Glauber dynamics of the Ising antiferromagnet in a field on the diamond chain

Every site of the diamond chain (each hub site has 4 slanted bonds; each side site has 2 slanted bonds and 1 vertical bond) has a spin + or −. A configuration's weight has a factor 4/5 per slanted bond with equal spins, 1/4 per vertical bond with equal spins and 5 per +. At rate 1 each site is redrawn given the rest. Bound the generator's least nonzero decay rate Δ, for all large periodic systems whose length is a multiple of 6 cells.

All bounds and ranges are rounded outwards (lower limits down, upper ones up). The percentage width comes from the printed bounds.

Dobrushin's bound. A one-site difference between two coupled copies heals at rate 1. It spreads to a neighbour no faster than its influence, the total variation by which it changes that neighbour's law. So Δ ≥ 1 − Σ influence. Throughout, outside neighbours are treated as independent, even if shared or adjacent, which only adds cases. A site's law, as one neighbour (the partner) changes, with one row for each value of its odds:
other neighbours | odds +:− without the partner | P(+) if the partner is +, − | influence (decimals rounded up)
hub site, slanted bond:
slanted +++ | 64:25 | 256/381, 16/21 | 80/889
slanted ++− | 4:1 | 16/21, 5/6 | 1/14
slanted +−− | 25:4 | 5/6, 125/141 | 5/94
slanted −−− | 625:64 | 125/141, 3125/3381 | 0.0378
side site, slanted bond:
slanted +, vertical + | 1:1 | 4/9, 5/9 | 1/9
slanted +, vertical − | 16:1 | 64/69, 20/21 | 4/161
slanted −, vertical + | 25:16 | 5/9, 125/189 | 20/189
slanted −, vertical − | 25:1 | 20/21, 125/129 | 5/301
side site, vertical bond:
slanted ++ | 16:5 | 4/9, 64/69 | 100/207
slanted +− | 5:1 | 5/9, 20/21 | 25/63
slanted −− | 125:16 | 125/189, 125/129 | 2500/8127
Here weighting hub and side sites 3:4 multiplies each term by the neighbour's weight over the site's, and 1 − max((16/3)·1/9, (3/2)·80/889 + 1·100/207) gives Δ ≥ 0.381.

Pairs. Minus the generator is a sum H of projectors hₓ = 1 − (conditional average over site x), which commute unless adjacent, so H² ≥ H + Σ{h,h′} over bonds. Also {h,h′} ≥ −c(th + h′/t) for any t > 0, with c the two sites' maximal correlation given the rest. The largest distinct values:
bond | their odds without each other | joint weights | c²
slanted | 64:25, 1:1 | [[256,320], [125,100]] | 14400²/(576·225·381·420) = 80/8001
slanted | 64:25, 25:16 | [[1280,1024], [625,320]] | 230400²/(2304·945·1905·1344) = 0.00952
slanted | 4:1, 1:1 | [[16,20], [5,4]] | 36²/(36·9·21·24) = 1/126
slanted | 4:1, 25:16 | [[400,320], [125,64]] | 14400²/(720·189·525·384) = 10/1323
vertical | 16:5, 16:5 | [[256,320], [320,25]] | 96000²/(576·345·576·345) = 10000/42849
vertical | 16:5, 5:1 | [[80,64], [100,5]] | 6000²/(144·105·180·69) = 2500/13041
vertical | 16:5, 125:16 | [[500,256], [625,20]] | 150000²/(756·645·1125·276) = 250000/1682289
vertical | 5:1, 5:1 | [[25,20], [20,1]] | 375²/(45·21·45·21) = 625/3969
So c ≤ 0.1 on slanted bonds and 100/207 on vertical bonds. Then weighting hub and side sites 2:3 multiplies each term by the neighbour's weight over the site's, and 1 − max(6·0.1, (4/3)·0.1 + 1·100/207) gives Δ ≥ 0.383.

The coefficient of h may depend on the other sites, which h leaves alone. An exact check shows {h,h′} + ah + a′h′ ≥ 0 with these a, listed by the site's odds without its partner, for partner +, −:
hub site, slanted bond: 64:25 → 0.14, 0.2; 4:1 → 0.12, 0.19; 25:4 → 0.1, 0.17; 625:64 → 0.07, 0.14
side site, slanted bond: 1:1 → 0.04, 0.13; 16:1 → 0.02, 0.03; 25:16 → 0.04, 0.13; 25:1 → 0.01, 0.05
side site, vertical bond: 16:5 → 0.48, 0.53; 125:16 → 0.31, 0.46; 5:1 → 0.39, 0.52
Over its bonds, a site's a add up, for example, to 0.2 + 3·0.12 = 0.56 amid slanted +++− (hub); 2·0.19 + 2·0.1 = 0.58 amid slanted ++−− (hub); 3·0.17 + 0.07 = 0.58 amid slanted +−−− (hub); 2·0.04 + 0.48 = 0.56 amid slanted ++, vertical + (side); 2·0.02 + 0.53 = 0.57 amid slanted ++, vertical − (side); 0.13 + 0.04 + 0.39 = 0.56 amid slanted +−, vertical + (side); 0.03 + 0.01 + 0.52 = 0.56 amid slanted +−, vertical − (side). The largest possible sum is 0.58, so Δ ≥ 0.42.

Clusters. A semidefinite program shares the products in H² among the bonds and the connected sets of k sites, so that each set's Σb{h,h′} + Σah is ≥ 0 for every boundary. Then Δ ≥ 1 − Σa, summed over the sets that contain a site.
k | shapes | boundary cases | Δ ≥ (each a constant) | Δ ≥ (each a depends on the neighbours) | unknowns in the latter | seconds
2 | 2 | 22 | 0.386 | 0.451 | 22 | 0.03
3 | 3 | 81 | 0.524 | 0.538 | 76 | 0.2
4 | 3 | 148 | 0.534 | 0.542 | 114 | 1
5 | 5 | 364 | 0.536 | 0.546 | 189 | 19
Without the positive products of non-neighbours, k = 5 gives 0.542.

Upper bound. Δ ≤ ⟨H²⟩/⟨H⟩ for any test function. Take Σεₓuₓ, with u = 1, −1 on +, − and ε having phases in multiples of π/3 whose differences have mean cosine 0 on slanted bonds and −1 on vertical bonds (averaging over the pattern's symmetric images gives every such bond that mean), of size 1:4 on hub and side sites. With dₓ = hₓuₓ, the ratio is 1 + 2Σ_bonds Re(ε*ε′)⟨dd′⟩/Σ_sites |ε|²⟨d²⟩. Each average lies between its extremes over all boundary conditions of a surrounding patch:
patch | ⟨d²⟩ hub | ⟨d²⟩ side | ⟨dd′⟩ slanted | ⟨dd′⟩ vertical | Δ ≤
6 sites (0.02 s) | 0.65 to 0.673 | 0.7213 to 0.7217 | 0.0536 to 0.0553 | 0.318 to 0.328 | 0.572
10 sites (0.04 s) | 0.655 to 0.658 | 0.721519 to 0.721525 | 0.0538 to 0.0542 | 0.3219 to 0.3222 | 0.567
14 sites (0.05 s) | 0.65626 to 0.65631 | 0.721522 to 0.721523 | 0.054022 to 0.054026 | 0.322021 to 0.322032 | 0.567
20 sites (0.7 s) | 0.65629 to 0.656291 | 0.721522 to 0.721523 | 0.054024 to 0.054025 | 0.322028 to 0.32203 | 0.567
Per cell, the last is 1 + (−32·0.322028)/(0.656291 + 32·0.721523). So 0.546 ≤ Δ ≤ 0.567, a width of 3.7% of the upper bound.